Bound states of a network with four attractive vertices and four leads

The wires are AB, AC, CD, CE, DG, EF, EG, EH, GI, HJ, IL, JK of length 1. Half-infinite leads start at A, D, E and I. A continuous ψ has the energy ∫ψ′² + Σαψ(vertex)², with α = −1 at A, B, F and L; α = 0 at C, D and E; α = 2 at G, H, I, J and K. Count the levels λ = −κ² below the continuum, and bound them.

Bounds on λ and κ are rounded outwards (lower ones down, upper ones up), and for the supersolution κ coth κℓ is rounded down and κ/sinh κℓ up. Percentages and factors come from the printed bounds, and are rounded up.

For given vertex values, named after the vertices, the least energy is approached with ψ linear on the wires and nearly constant on the leads:

A² + 3C² + 2D² + 4E² + 5G² + 4H² + 4I² + 4J² + 3K² − 2AB − 2AC − 2CD − 2CE − 2DG − 2EF − 2EG − 2EH − 2GI − 2HJ − 2IL − 2JK
= 3(K − J/3)² + (11/3)(J − 3H/11)² + (41/11)(H − 11E/41)² + (A − B − C)² − (B + C)² + 3(C − D/3 − E/3)² + (5/3)(D − E/5 − 3G/5)² + (683/205)(E − 205F/683 − 246G/683)² − (205/683)(F + 6G/5)² + (22/5)(G − 5I/22)² + (83/22)(I − 22L/83)² − (22/83)L².

With three negative squares, there are exactly three negative levels.

Cutting every wire at its midpoint lowers all levels, and forcing ψ = 0 at a vertex's neighbours raises the lowest. Either way, each attractive vertex is left at the centre of a star, whose κ solves one equation.

vertex | cut star | pinned star
A | κ[1 + 2 tanh(κ/2)] = 1, κ ≤ 0.624 | unbound: Σ1/ℓ = 2 ≥ 1
B, F, L | κ[tanh(κ/2)] = 1, κ ≤ 1.544 | unbound: Σ1/ℓ = 1 ≥ 1

So λ₁ ≥ −2.39. No pinned star binds, though the network does.

For given vertex values, the least energy plus κ²∫ψ² is a quadratic form. Its matrix Q has the diagonal α + κ×(leads) + Σκ coth κℓ and the off-diagonals −κ/sinh κℓ. At κ = 0.99, (κ coth κℓ, κ/sinh κℓ) is (1.307, 0.854) for ℓ = 1. Rounded down and applied to (42, 117, 11, 4, 4, 12, 2, 1, 1, 1, 1, 3), Q gives

A: 2.604×42 − 0.854×(117 + 11) = 0.056
B: 0.307×117 − 0.854×42 = 0.051
C: 3.921×11 − 0.854×(42 + 4 + 4) = 0.431
D: 3.604×4 − 0.854×(11 + 2) = 3.314
E: 6.218×4 − 0.854×(11 + 12 + 2 + 1) = 2.668
F: 0.307×12 − 0.854×4 = 0.268
G: 5.921×2 − 0.854×(4 + 4 + 1) = 4.156
H: 4.614×1 − 0.854×(4 + 1) = 0.344
I: 5.604×1 − 0.854×(2 + 3) = 1.334
J: 4.614×1 − 0.854×(1 + 1) = 2.906
K: 3.307×1 − 0.854×1 = 2.453
L: 0.307×3 − 0.854×1 = 0.067

Such a positive vector with no negative row (a supersolution) makes Q positive semidefinite, so λ₁ ≥ −0.9801. In general Q has one negative pivot for each level below −κ². Take the pivots from A to L.

At κ = 0.988 they are 2.60, 0.025, 0.541, 2.25, 4.06, 0.126, 4.48, 4.07, 5.43, 4.43, 3.14, 0.172, and at 0.987 the negative one is G's −9.7, so −0.9762 ≤ λ₁ ≤ −0.9741.
At κ = 0.743 they are 2.10, −0.220, 3.85, 2.88, 5.22, 0.018, 3.39, 1.87, 4.74, 3.90, 2.96, 0.00084, and at 0.742 the negative ones are B's −0.22 and L's −0.0011, so −0.5521 ≤ λ₂ ≤ −0.5505.
At κ = 0.723 they are 2.06, −0.241, 3.79, 2.84, 5.16, 0.0051, −1.09, 30.3, 5.03, 4.30, 2.97, 0.00084, and at 0.722 the negative ones are B's −0.24, G's −2.0 and L's −6.9×10⁻⁵, so −0.5228 ≤ λ₃ ≤ −0.5212.

Against those upper bounds, κ² of the deepest cut stars overstates the binding energies by at most a factor of 2.5, a factor of 4.4 and a factor of 4.6, and the supersolution, with κ set just above the numerical ground state's, overstates the first by at most 0.62%.